Free energy of a sixteen-vertex model on the square lattice

Each edge of the infinite square lattice is empty (0) or carries a bond (1). A vertex has Boltzmann weight 2 with no bond; 3 with two bonds in line; 1 with three bonds or four bonds; and is otherwise forbidden. Bound κ = lim Z^(1/N), where Z sums these weights on a rectangle of N vertices, with the outgoing edges free. The free energy per vertex is −kT ln κ.

Bounds are rounded outwards (lower ones down, upper ones up), and the gaps between them come from the printed numbers.

Let λₙ and μₙ be the growth factors of Z per row on an open strip and on a cylinder, with rows of n vertices. Building Z column by column instead uses a matrix S that is symmetric, because the weights are mirror symmetric. Rayleigh's principle for S, with half of a strip as trial vector, gives κ^(n−m) ≥ λₙ/λₘ for even m < n, and tr Sⁿ gives κⁿ ≤ μₙ for even n (Calkin–Wilf).

Each growth factor is the top eigenvalue of a transfer matrix T, in which a row stands for the n edges that lead to the next. Rows equivalent under spatial symmetry form one class. Entry (i, j) sums the weights of all rows of class j that can follow one of class i. Rows that are forbidden, or that nothing can follow, are left out.

With no vertices a row is one free edge, so λ₀ = 2.
Strip of 1, on 0, 1: T = [5 1; 1 6], so λ₁ = (11 + √5)/2 ≈ 6.6180.
Strip of 2, on 00, 01, 11: T = [13 6 1; 3 15 2; 1 4 20] has the characteristic factor x³ − 48x² + 728x − 3445, so λ₂ ≈ 22.182.
Cylinder of 2, joined both ways round, on 00, 01, 11: T = [13 6 1; 3 10 1; 1 2 12] has the characteristic factor x³ − 35x² + 385x − 1320, so μ₂ ≈ 16.586.
Strip of 3, on 000, 001, 010, 011, 101, 111: T = [35 18 9 6 3 1; 9 37 3 7 6 2; 9 6 33 10 1 1; 3 7 5 47 2 6; 3 12 1 4 44 4; 1 4 1 12 4 68] maps (15, 14, 12, 21, 17, 57) to (1119, 1052, 899, 1566, 1285, 4279), so 1566/21 ≤ λ₃ ≤ 1285/17. Numerically, λ₃ ≈ 74.997.
Cylinder of 3, on 000, 001, 011, 111: T = [35 27 9 1; 9 27 7 1; 3 7 28 2; 1 3 6 40] maps (52, 25, 16, 20) to (2659, 1275, 819, 1023), so 1275/25 ≤ μ₃ ≤ 819/16. Numerically, μ₃ ≈ 51.099.
Strip of 4, on 0000, 0001, 0010, 0011, 0101, 0110, 0111, 1001, 1011, 1111: T = [97 54 54 18 18 9 6 9 6 1; 27 95 18 21 21 3 7 18 12 2; 27 18 90 16 18 15 8 3 4 1; 9 21 16 111 9 3 19 6 20 6; 9 21 18 9 103 5 11 6 16 2; 9 6 30 6 10 106 28 1 2 2; 3 7 8 19 11 14 158 2 8 20; 9 36 6 12 12 1 4 100 24 4; 3 12 4 20 16 1 8 12 152 12; 1 4 2 12 4 2 40 4 24 232], so λ₄ ≈ 255.09.
Cylinder of 4, on 0000, 0001, 0011, 0101, 0111, 1111: T = [97 108 36 18 12 1; 27 78 24 12 10 1; 9 24 65 6 14 2; 9 24 12 58 12 1; 3 10 14 6 91 6; 1 4 8 2 24 136] maps (24, 11, 6, 6, 5, 9) to (3909, 1781, 994, 969, 811, 1472), so 969/6 ≤ μ₄ ≤ 994/6. Numerically, μ₄ ≈ 162.77.

Each eigenvalue lies between a Rayleigh quotient and the largest ratio (Tv)ᵢ/vᵢ of a positive vector (Collatz–Wielandt), and what follows uses those enclosures unrounded, or the exact values. The table skips some odd n, takes the best m, and gives the least gap so far in ln κ over the estimated entropy, Δ ≈ 0.47 per vertex.
n | m | κ ≥ | κ ≤ | gap/Δ | time
1 | 0 | 3.3090 | – | – | <0.01 s
2 | 0 | 3.3303 | 4.0726 | 43% | <0.01 s
3 | 2 | 3.3809 | – | 40% | <0.01 s
4 | 2 | 3.3911 | 3.5719 | 11% | <0.01 s
5 | 4 | 3.4152 | – | 9.5% | <0.01 s
6 | 4 | 3.4196 | 3.4760 | 3.5% | <0.01 s
8 | 6 | 3.4308 | 3.4496 | 1.2% | <0.01 s
10 | 8 | 3.4345 | 3.4412 | 0.41% | 0.01 s
12 | 10 | 3.4357 | 3.4383 | 0.16% | 0.04 s
14 | 12 | 3.43615 | 3.43716 | 0.063% | 0.2 s
16 | 14 | 3.43628 | 3.43671 | 0.027% | 1 s

The trial vector may also weight the states 0, 1 along each side of the strip: (2, 1) lifts √(λ₂/λ₀) from 3.3303 to 3.4340, and (2, 1) lifts √(λ₄/λ₂) from 3.39114 to 3.43622.

Altogether 1.23438 ≤ ln κ ≤ 1.23452. With all weights raised to the powers 1 ∓ 0.05, μ₁₆ gives κ ≤ 3.30970 and κ ≤ 3.57646. As ln κ is convex in that power, chords to κ ≥ 3.43628 bound its slope, the mean log weight per vertex: 0.750 ≤ ⟨ln w⟩ ≤ 0.800. So the entropy has 0.434 ≤ ln κ − ⟨ln w⟩ ≤ 0.485.